Rydberg blockade on a 22-site patch of the triangular lattice, at detuning Δ = 1

22 atoms sit on a triangular grid of spacing 1 (dots are empty):
   .   1   2   .   .
 3   4   5   6   7
   8   9  10  11   .
 .  12  13  14  15
  16  17  18  19  20
 .   .  21  22   .
A radius of 1.9 blockades 84 pairs. No such pair may be doubly excited. In units of half the Rabi frequency, H = −Σ σˣᵢ − Δk on the allowed configurations, where k counts excited atoms and Δ = 1. Bound the lowest energy E₀.

Bounds, including those on Hψ/ψ, ⟨k⟩ and the cliques' levels, are rounded outwards (lower ones down, upper ones up). Widths come from the printed bounds.

Keeping the blockade only inside the cliques {1,2,5,6}, {3,4,8,9}, {7,10,11,15}, {12,18}, {13,16,17,21}, {14,19,20,22} enlarges the space, which can only lower the energy. Each clique is then a superatom whose drive grows as √size, with lowest level −(1 + √(1 + 4×4))/2 > −2.562 and −(1 + √(1 + 4×2))/2 = −2, so E₀ ≥ −5×2.562 − 2 = −14.81.

Off-diagonal elements are ≤ 0, so E₀ ≥ min Hψ/ψ for any ψ > 0 (Barta). The N(k) configurations with k excitations leave at most F(k) atoms free to be excited. Take ψ = 0.67ᵏ. Then Hψ/ψ (last column) is lowest for an excited set that leaves the most free:
k | N | such a set | its free atoms | F | −k/0.67 − k − 0.67F ≥
0 | 1 | {} | {1…22} | 22 | −14.74
1 | 22 | {3} | {2,5,6,7,10…22} | 17 | −13.89
2 | 147 | {2,3} | {11…22} | 12 | −13.03
3 | 364 | {3,5,7} | {12,14,16…22} | 9 | −13.51
4 | 324 | {2,3,11,20} | {12,16,17,18,21} | 5 | −13.33
5 | 86 | {2,11,16,18,20} | {3,9} | 2 | −13.81
6 | 6 | {2,3,11,12,20,21} | {} | 0 | −14.96
So this ψ gives E₀ ≥ −14.96. From above, ψ = 0.65ᵏ weights the rows by N×0.4225ᵏ ≈ 1, 9.30, 26.2, 27.5, 10.3, 1.16, 0.0341. The unrounded weights give ⟨k⟩ ≥ 2.535, so E₀ ≤ −(1 + 2/0.65)⟨k⟩ ≤ −10.33.

Now let ψ be any function of k. Barta gives E₀ ≥ −13.48 if every ratio r(k) = ψ(k+1)/ψ(k) has F(k)r(k) ≤ 13.48 − k − k/r(k−1). Rounding each down:
  r(0) = 13.48/22 → 0.6127
  r(1) = (13.48 − 1 − 1/0.6127)/17 → 0.6381
  r(2) = (13.48 − 2 − 2/0.6381)/12 → 0.6954
  r(3) = (13.48 − 3 − 3/0.6954)/9 → 0.6851
  r(4) = (13.48 − 4 − 4/0.6851)/5 → 0.7282
  r(5) = (13.48 − 5 − 5/0.7282)/2 → 0.8068
and finally 13.48 − 6 − 6/0.8068 ≈ 0.043 ≥ 0. This is a tridiagonal eigenproblem with squared off-diagonals (k+1)F(k) = 22, 34, 36, 36, 25, 12. Rayleigh's upper bound replaces F(k) by its mean (k+1)N(k+1)/N(k), giving 22, 2²×147/22 ≈ 26.7, 3²×364/147 ≈ 22.3, 4²×324/364 ≈ 14.2, 5²×86/324 ≈ 6.64, 6²×6/86 ≈ 2.51.

Or each excited atom brings its own factor:
atoms | neighbours | factor | true occupation ≈
3, 20 | 3: {1,4,8,9} | 0.73 | 0.45
7, 16 | 7: {2,6,10,11,15} | 0.73 | 0.25
1, 22 | 1: {2…6,9} | 0.54 | 0.06
2, 21 | 2: {1,4,5,6,7,10} | 0.73 | 0.22
8, 15 | 8: {3,4,5,9,12,13,16} | 0.54 | 0.05
4, 19 | 4: {1,2,3,5,8,9,10,12} | 0.54 | 0.03
6, 17 | 6: {1,2,5,7,9,10,11,14} | 0.54 | 0.04
11, 12 | 11: {5,6,7,10,13,14,15,19} | 0.73 | 0.21
5, 18 | 5: {1,2,4,6,8,9,10,11,13} | 0.73 | 0.19
9, 14 | 9: {1,3,4,5,6,8,10,12,13,14,17} | 0.73 | 0.05
10, 13 | 10: {2,4,5,6,7,9,11…15,18} | 0.54 | 0.01
Of the 950 configurations, none is worse than the first of these three:
  {1,8,10,17,19} excited, none free: −5 − 5/0.54 ≥ −14.260
  {3,5,7,16,18,20} excited, none free: −6 − 6/0.73 ≥ −14.220
  {2,9,11,16,18,20} excited, none free: −6 − 6/0.73 ≥ −14.220
So E₀ ≥ −14.260, against −14.96 with one factor.

Barta's and Rayleigh's bounds, each optimized separately, with parameters counted after symmetry and widths relative to the 4.9882 that driving provably gains below −6:
  ψ(k), from the two tridiagonal eigenvalues (6 parameters): [−13.4782, −10.4436], 61%
  a factor per excited atom (11 parameters): [−14.2058, −10.8074], 68%
  × a function of k (16 parameters): [−12.6798, −10.8614], 36%
  × a factor per free atom (27 parameters, 0.1 s): [−11.5265, −10.9688], 11%
  × pair factors at distance 2 in the blockade graph (78 parameters, 0.9 s): [−11.1345, −10.9843], 3.0%
  eigenvector (all 950 configurations): [−10.9883, −10.9882]

Elsewhere ψ(k) gives [−4.42, −4.01] at Δ = −4, [−10.40, −8.27] at Δ = 0, [−17.36, −13.79] at Δ = 2 and [−120.61, −120.12] at Δ = 20. For large Δ the ends approach −6Δ − 12/Δ and −6Δ − 2.51/Δ.